Stacking of close-packed layers, with J₁, J₂, J₃ and K

An infinite stack of close-packed layers has each layer in position A, B or C, unlike the one below. Let σᵢ = +1 if the step to layer i is A→B, B→C or C→A, and −1 otherwise. The energy is the sum over i of w = −J₁σᵢ₋₁σᵢ − J₂σᵢ₋₂σᵢ − J₃σᵢ₋₃σᵢ − Kσᵢ₋₅σᵢ₋₃σᵢ₋₂σᵢ. Bound the least energy per layer, E₀, over all sequences, for (J₁, J₂, J₃, K) = (−1, −1, −1, −1), (−4, −4, −3, −3) and (2, −4, −3, −3).

Call a layer h if its two neighbours have the same position, and c otherwise. Then σ changes sign exactly at the h layers, so the letters fix every term. A sequence is a walk v → v′ on 16 states, the last four symbols, and w(x) is the cost of appending x. For any function u, u(v′) − u(v) telescopes, so E₀ ≥ min [w + u(v′) − u(v)] over all steps. Any cycle's mean cost is an upper bound, and the best u reaches the minimum mean cycle.

For (−1, −1, −1, −1), no step is cheaper than appending h to cccc, so E₀ ≥ −1 − 1 − 1 − 1 = −4. Let fₖ(v) = min [w + fₖ₋₁(v′)], with f₀ = 0, be the least cost of k steps from v.

v | w(c) | w(h) | f₁ | f₂ | f₃ | f₄ | f₅ | f₆ | f₇ | f₈ | f₉ | f₁₀ | f₁₁
cccc | 4 | −4 | −4 | −6 | −8 | −8 | −10 | −12 | −12 | −14 | −16 | −16 | −18
ccch | −2 | 2 | −2 | −4 | −4 | −6 | −8 | −8 | −10 | −12 | −12 | −14 | −14
cchc | 2 | −2 | −2 | −2 | −4 | −6 | −6 | −8 | −10 | −10 | −12 | −12 | −14
cchh | 0 | 0 | 0 | −2 | −4 | −4 | −6 | −6 | −8 | −10 | −10 | −12 | −14
chcc | 2 | −2 | −2 | −2 | −4 | −4 | −6 | −8 | −8 | −10 | −12 | −12 | −14
chch | 0 | 0 | 0 | −2 | −4 | −4 | −6 | −8 | −8 | −10 | −10 | −12 | −12
chhc | 0 | 0 | 0 | −4 | −4 | −6 | −6 | −8 | −10 | −10 | −12 | −14 | −14
chhh | 2 | −2 | −2 | −2 | −4 | −6 | −6 | −8 | −8 | −10 | −10 | −12 | −14
hccc | 2 | −2 | −2 | −4 | −6 | −6 | −8 | −10 | −10 | −12 | −14 | −14 | −16
hcch | 0 | 0 | 0 | −2 | −2 | −4 | −6 | −6 | −8 | −10 | −10 | −12 | −12
hchc | 0 | 0 | 0 | −2 | −2 | −4 | −4 | −6 | −8 | −8 | −10 | −12 | −12
hchh | 2 | −2 | −2 | −4 | −4 | −6 | −8 | −8 | −10 | −10 | −12 | −12 | −14
hhcc | 4 | −4 | −4 | −4 | −6 | −6 | −8 | −10 | −10 | −12 | −14 | −14 | −16
hhch | −2 | 2 | −2 | −2 | −4 | −4 | −6 | −6 | −8 | −10 | −10 | −12 | −14
hhhc | 2 | −2 | −2 | −4 | −4 | −6 | −6 | −8 | −8 | −10 | −12 | −12 | −14
hhhh | 0 | 0 | 0 | −2 | −4 | −4 | −6 | −6 | −8 | −8 | −10 | −12 | −12

Cutting the walk into free pieces of k steps gives E₀ ≥ min fₖ/k = −4, −3, −8/3, −2, −2, −2, −12/7, −7/4, −16/9, −8/5, −18/11. Karp's algorithm finds the cycle (cchchhhhch) = 10H, which gives E₀ ≤ −6/5, leaving gaps of 54%, 35%, 28%, 15%, 15%, 15%, 9.9%, 11%, 11%, 7.7%, 8.4%. Gaps are relative to the full range of the energy per layer, from the minimum to the maximum mean cycle, 26/5. Take u = min [fₖ + (6/5)k] over k = 0 to 11. Then no excess Δ = w + u(v′) − u(v) + 6/5 is negative:

v | u | Δ(c) | Δ(h)
cccc | −26/5 | 26/5 | 0
ccch | −12/5 | 0 | 24/5
cchc | −8/5 | 18/5 | 0
cchh | −4/5 | 0 | 4/5
chcc | −6/5 | 6/5 | 0
chch | −4/5 | 2 | 0
chhc | −2 | 0 | 12/5
chhh | −6/5 | 14/5 | 0
hccc | −16/5 | 6/5 | 0
hcch | −2/5 | 0 | 4/5
hchc | 0 | 0 | 2/5
hchh | −2 | 16/5 | 0
hhcc | −16/5 | 26/5 | 0
hhch | −4/5 | 0 | 2
hhhc | −8/5 | 8/5 | 0
hhhh | −2/5 | 0 | 6/5

Δ vanishes along hhch → hchc → chcc → hcch → cchc → chch → hchh → chhh → hhhh → hhhc → hhch, which repeats (cchchhhhch), the polytype 10H with layers ABCACBCBCB, so E₀ = (J₁ + J₂ + J₃ + 3K)/5 = −6/5. No other cycle ties. A cheapest fault, …(cchchhhhch) chhhhch (cchchhhhch)…, pays 2/5 on hchc → chch. Now vary J₃ alone. As E₀ is concave, certificates at the crossings and limits (not shown) prove the whole table.

a ground state | E₀ | range
(h) = 2H | 1 + J₃ | J₃ ≤ −3
(cchch) = 15R | (3J₃ − 1)/5 | −3 ≤ J₃ ≤ −2
(cchchhhhch) = 10H | (J₃ − 5)/5 | −2 ≤ J₃ ≤ −5/6
(chchhhh) = 14H | (−9 − J₃)/7 | −5/6 ≤ J₃ ≤ 3/2
(chchh) = 10H | (−3 − 3J₃)/5 | 3/2 ≤ J₃ ≤ 7/3
(chh) = 9R | (1 − 3J₃)/3 | J₃ ≥ 7/3

For (−4, −4, −3, −3), no step is cheaper than appending h to cccc, so E₀ ≥ −4 − 4 − 3 − 3 = −14.

v | w(c) | w(h) | f₁ | f₂ | f₃ | f₄ | f₅ | f₆ | f₇ | f₈ | f₉ | f₁₀ | f₁₁
cccc | 14 | −14 | −14 | −20 | −28 | −28 | −34 | −40 | −40 | −48 | −54 | −56 | −60
ccch | −6 | 6 | −6 | −14 | −14 | −20 | −26 | −26 | −34 | −40 | −42 | −46 | −48
cchc | 8 | −8 | −8 | −8 | −14 | −20 | −20 | −28 | −34 | −36 | −40 | −42 | −48
cchh | 0 | 0 | 0 | −6 | −12 | −14 | −20 | −22 | −26 | −32 | −34 | −40 | −46
chcc | 8 | −8 | −8 | −8 | −16 | −16 | −22 | −28 | −28 | −36 | −42 | −44 | −48
chch | 0 | 0 | 0 | −6 | −12 | −12 | −20 | −26 | −28 | −32 | −34 | −40 | −40
chhc | 2 | −2 | −2 | −12 | −12 | −20 | −20 | −26 | −32 | −32 | −40 | −46 | −48
chhh | 6 | −6 | −6 | −6 | −14 | −20 | −22 | −26 | −28 | −34 | −34 | −42 | −48
hccc | 8 | −8 | −8 | −14 | −22 | −22 | −28 | −34 | −34 | −42 | −48 | −50 | −54
hcch | 0 | 0 | 0 | −8 | −8 | −14 | −20 | −20 | −28 | −34 | −36 | −40 | −42
hchc | 2 | −2 | −2 | −6 | −8 | −14 | −14 | −22 | −28 | −30 | −34 | −40 | −42
hchh | 6 | −6 | −6 | −12 | −12 | −20 | −26 | −28 | −32 | −34 | −40 | −40 | −48
hhcc | 14 | −14 | −14 | −14 | −22 | −22 | −28 | −34 | −34 | −42 | −48 | −50 | −54
hhch | −6 | 6 | −6 | −8 | −12 | −14 | −20 | −20 | −28 | −34 | −36 | −40 | −46
hhhc | 8 | −8 | −8 | −14 | −16 | −20 | −22 | −28 | −28 | −36 | −42 | −44 | −48
hhhh | 0 | 0 | 0 | −8 | −14 | −16 | −20 | −22 | −28 | −28 | −36 | −42 | −44

So E₀ ≥ min fₖ/k = −14, −10, −28/3, −7, −34/5, −20/3, −40/7, −6, −6, −28/5, −60/11. Karp's algorithm finds the cycle (chchhhh) = 14H, which gives E₀ ≤ −4, leaving gaps of 56%, 33%, 30%, 17%, 16%, 15%, 9.5%, 11%, 11%, 8.9%, 8.1%. Gaps are relative to the full range, 18. Take u = min [fₖ + 4k] over k = 0 to 11. Then no excess Δ = w + u(v′) − u(v) + 4 is negative:

v | u | Δ(c) | Δ(h)
cccc | −18 | 18 | 0
ccch | −8 | 0 | 16
cchc | −6 | 12 | 0
cchh | −2 | 0 | 2
chcc | −6 | 6 | 0
chch | −2 | 6 | 0
chhc | −6 | 0 | 6
chhh | −4 | 8 | 0
hccc | −12 | 6 | 0
hcch | −2 | 0 | 4
hchc | 0 | 0 | 0
hchh | −6 | 10 | 0
hhcc | −12 | 18 | 0
hhch | −2 | 0 | 6
hhhc | −6 | 6 | 0
hhhh | −2 | 0 | 4

Δ vanishes along hhhh → hhhc → hhch → hchc → chch → hchh → chhh → hhhh, which repeats (chchhhh), the polytype 14H with layers ABCBABABACABAB, so E₀ = (3J₁ + J₂ − J₃ + 5K)/7 = −4. Other cycles, such as (cchchhhhch) = 10H, have no excess either. In all, 11 steps on 10 states lie on such cycles. The largest eigenvalue of their adjacency matrix is the root 1.0859 of x¹⁰ − x³ − 1, whose logarithm, 0.082, is the residual entropy per layer. Now vary K alone.

a ground state | E₀ | range
(cchh) = 12R | K | K ≤ −13/2
(chchhhh) = 14H | (5K − 13)/7 | −13/2 ≤ K ≤ −3
(cchchhhhch) = 10H | (3K − 11)/5 | −3 ≤ K ≤ −3/2
(cchch) = 15R | (−17 − K)/5 | −3/2 ≤ K ≤ −3/4
(ch) = 4H | −4 − K | K ≥ −3/4

For (2, −4, −3, −3), no step is cheaper than appending c to ccch, so E₀ ≥ −2 − 4 − 3 − 3 = −12.

v | w(c) | w(h) | f₁ | f₂ | f₃ | f₄
cccc | 8 | −8 | −8 | −20 | −22 | −28
ccch | −12 | 12 | −12 | −14 | −20 | −24
cchc | 2 | −2 | −2 | −8 | −12 | −14
cchh | −6 | 6 | −6 | −10 | −18 | −24
chcc | 2 | −2 | −2 | −8 | −12 | −16
chch | −6 | 6 | −6 | −10 | −12 | −18
chhc | −4 | 4 | −4 | −12 | −18 | −20
chhh | 0 | 0 | 0 | −6 | −14 | −20
hccc | 2 | −2 | −2 | −14 | −18 | −22
hcch | −6 | 6 | −6 | −8 | −14 | −18
hchc | −4 | 4 | −4 | −6 | −12 | −16
hchh | 0 | 0 | 0 | −4 | −12 | −18
hhcc | 8 | −8 | −8 | −14 | −16 | −22
hhch | −12 | 12 | −12 | −16 | −18 | −24
hhhc | 2 | −2 | −2 | −14 | −18 | −20
hhhh | −6 | 6 | −6 | −8 | −20 | −24

So E₀ ≥ min fₖ/k = −12, −10, −22/3, −7. Karp's algorithm finds the cycle (cchch) = 15R, which gives E₀ ≤ −4, leaving gaps of 67%, 50%, 28%, 25%. Gaps are relative to the full range, 12. Take u = min [fₖ + 4k] over k = 0 to 4. Then no excess Δ = w + u(v′) − u(v) + 4 is negative:

v | u | Δ(c) | Δ(h)
cccc | −12 | 12 | 0
ccch | −8 | 0 | 16
cchc | 0 | 6 | 0
cchh | −8 | 0 | 14
chcc | 0 | 0 | 0
chch | −2 | 0 | 10
chhc | −6 | 0 | 6
chhh | −4 | 2 | 0
hccc | −6 | 0 | 0
hcch | −2 | 0 | 4
hchc | 0 | 0 | 6
hchh | −2 | 0 | 2
hhcc | −6 | 12 | 0
hhch | −8 | 0 | 22
hhhc | −6 | 6 | 0
hhhh | −8 | 0 | 10

Δ vanishes along chch → hchc → chcc → hcch → cchc → chch, which repeats (cchch), the polytype 15R with layers ABCACBCABACABCB, so E₀ = (3J₂ + 3J₃ − J₁ − K)/5 = −4. Other cycles, such as (ccchch) = 18R and (cccchch) = 7H, have no excess either. In all, 10 steps on 8 states lie on such cycles. The largest eigenvalue of their adjacency matrix is the root 1.2032 of x⁷ − x² − x − 1, whose logarithm, 0.185, is the residual entropy per layer. Now vary J₃ alone.

a ground state | E₀ | range
(cch) = 6H | 1 + J₃ | J₃ ≤ −8
(cchch) = 15R | (3J₃ − 11)/5 | −8 ≤ J₃ ≤ −3
(cccchch) = 7H | (J₃ − 25)/7 | −3 ≤ J₃ ≤ 5/3
(cccchchhch) = 30R | (−15 − J₃)/5 | 5/3 ≤ J₃ ≤ 4
(chchh) = 10H | (−7 − 3J₃)/5 | 4 ≤ J₃ ≤ 28/3
(chh) = 9R | (7 − 3J₃)/3 | J₃ ≥ 28/3